Local energies for a lattice exciton on an open ladder of three rungs

The bonds ⟨ij⟩ are 1–2, 1–3, 2–4, 3–4, 3–5, 4–6, 5–6. An electron hops with amplitude −t and a hole with −t′. They have energy U on the same site and V on bonded sites. Enclose the lowest eigenvalue E₀ for
  (a) t = 1; t′ = 3; U = −8; V = −1
  (b) t = 1; t′ = 2; U = −4; V = −2

Bounds are rounded outwards (lower ones down, upper ones up). Percentages come from the rounded numbers as printed.

(a) Let ψ depend on the particles' sites, in the order named. No off-diagonal element is positive, so by Perron–Frobenius some ground state is nonnegative and has every symmetry. Up to the site permutations (1 5)(2 6) and (1 2)(3 4)(5 6), the amplitudes (with their weights) are ψ₁ on [1,1] (4), ψ₂ on [1,2] (4), ψ₃ on [1,3] (4), ψ₄ on [1,4] (4), ψ₅ on [1,5] (4), ψ₆ on [1,6] (4), ψ₇ on [3,1] (4), ψ₈ on [3,2] (4), ψ₉ on [3,3] (2), ψ₁₀ on [3,4] (2). The weight w counts the configurations that share an amplitude. H is symmetric for the squared norm Σ wψ², and ⟨H⟩ = Σ wψ(Hψ)/Σ wψ². On the amplitudes, H acts as
  (Hψ)₁ = −8ψ₁ − 4ψ₂ − 3ψ₃ − ψ₇
  (Hψ)₂ = −4ψ₁ − ψ₂ − 3ψ₄ − ψ₈
  (Hψ)₃ = −3ψ₁ − ψ₃ − 4ψ₄ − 3ψ₅ − ψ₉
  (Hψ)₄ = −3ψ₂ − 4ψ₃ − 3ψ₆ − ψ₁₀
  (Hψ)₅ = −3ψ₃ − 4ψ₆ − ψ₇
  (Hψ)₆ = −3ψ₄ − 4ψ₅ − ψ₈
  (Hψ)₇ = −ψ₁ − ψ₅ − ψ₇ − 4ψ₈ − 3ψ₉
  (Hψ)₈ = −ψ₂ − ψ₆ − 4ψ₇ − 3ψ₁₀
  (Hψ)₉ = −2ψ₃ − 6ψ₇ − 8ψ₉ − 4ψ₁₀
  (Hψ)₁₀ = −2ψ₄ − 6ψ₈ − 4ψ₉ − ψ₁₀
The row sums are −16, −9, −12, −11, −8, −8, −10, −9, −20, −13, so E₀ ≥ −20 (Gershgorin).

For any positive ψ, the lowest level is a weighted average of the entry-by-entry ratios Hψ/ψ, as the overlap of ψ with that nonnegative ground state shows. So the least ratio is a lower bound (Barta), while ⟨H⟩ is an upper bound. ψ = (3, 2, 2, 2, 1, 1, 3, 2, 6, 3) gives Hψ = (−41, −22, −28, −20, −13, −12, −33, −24, −82, −43), with ratios of about −13.67, −11, −14, −10, −13, −12, −11, −12, −13.67, −14.33. The least gives E₀ ≥ −43/3 ≥ −14.3334, and ⟨H⟩ = (−492 − 176 − 224 − 160 − 52 − 48 − 396 − 192 − 984 − 258)/(36 + 16 + 16 + 16 + 4 + 4 + 36 + 16 + 72 + 18) = −497/39 ≤ −12.7435.

ψ = (9, 5, 6, 5, 3, 3, 7, 5, 17, 9) gives Hψ = (−117, −61, −79, −57, −37, −32, −90, −63, −226, −117), with ratios of about −13, −12.2, −13.17, −11.4, −12.33, −10.67, −12.86, −12.6, −13.29, −13. The least gives E₀ ≥ −226/17 ≥ −13.2942, and ⟨H⟩ = (−4212 − 1220 − 1896 − 1140 − 444 − 384 − 2520 − 1260 − 7684 − 2106)/(324 + 100 + 144 + 100 + 36 + 36 + 196 + 100 + 578 + 162) = −103/8 = −12.875.

Hence −13.2942 ≤ E₀ ≤ −12.875, a gap of 8.6% of the trial energy's depth below the best unsymmetrized configuration (at −8). Numerically (uncertified) E₀ ≈ −12.9275, so the lower bound has 87% of the slack.

(b) Now
  (Hψ)₁ = −4ψ₁ − 3ψ₂ − 2ψ₃ − ψ₇
  (Hψ)₂ = −3ψ₁ − 2ψ₂ − 2ψ₄ − ψ₈
  (Hψ)₃ = −2ψ₁ − 2ψ₃ − 3ψ₄ − 2ψ₅ − ψ₉
  (Hψ)₄ = −2ψ₂ − 3ψ₃ − 2ψ₆ − ψ₁₀
  (Hψ)₅ = −2ψ₃ − 3ψ₆ − ψ₇
  (Hψ)₆ = −2ψ₄ − 3ψ₅ − ψ₈
  (Hψ)₇ = −ψ₁ − ψ₅ − 2ψ₇ − 3ψ₈ − 2ψ₉
  (Hψ)₈ = −ψ₂ − ψ₆ − 3ψ₇ − 2ψ₁₀
  (Hψ)₉ = −2ψ₃ − 4ψ₇ − 4ψ₉ − 3ψ₁₀
  (Hψ)₁₀ = −2ψ₄ − 4ψ₈ − 3ψ₉ − 2ψ₁₀
The row sums are −10, −8, −10, −8, −6, −6, −9, −7, −13, −11, so E₀ ≥ −13.

ψ = (3, 3, 3, 3, 2, 2, 3, 3, 5, 4) gives Hψ = (−30, −24, −30, −23, −15, −15, −30, −22, −50, −41), with ratios of about −10, −8, −10, −7.67, −7.5, −7.5, −10, −7.33, −10, −10.25. The least gives E₀ ≥ −41/4 = −10.25, and ⟨H⟩ = (−360 − 288 − 360 − 276 − 120 − 120 − 360 − 264 − 500 − 328)/(36 + 36 + 36 + 36 + 16 + 16 + 36 + 36 + 50 + 32) = −496/55 ≤ −9.0181.

ψ = (8, 6, 8, 6, 4, 4, 8, 6, 15, 11) gives Hψ = (−74, −54, −73, −55, −36, −30, −76, −56, −141, −103), with ratios of about −9.25, −9, −9.125, −9.17, −9, −7.5, −9.5, −9.33, −9.4, −9.36. The least gives E₀ ≥ −19/2 = −9.5, and ⟨H⟩ = (−2368 − 1296 − 2336 − 1320 − 576 − 480 − 2432 − 1344 − 4230 − 2266)/(256 + 144 + 256 + 144 + 64 + 64 + 256 + 144 + 450 + 242) = −4662/505 ≤ −9.2316.

Hence −9.5 ≤ E₀ ≤ −9.2316, a gap of 5.1% of the trial energy's depth below the best unsymmetrized configuration (at −4). Numerically E₀ ≈ −9.2537, so the lower bound has 92% of the slack.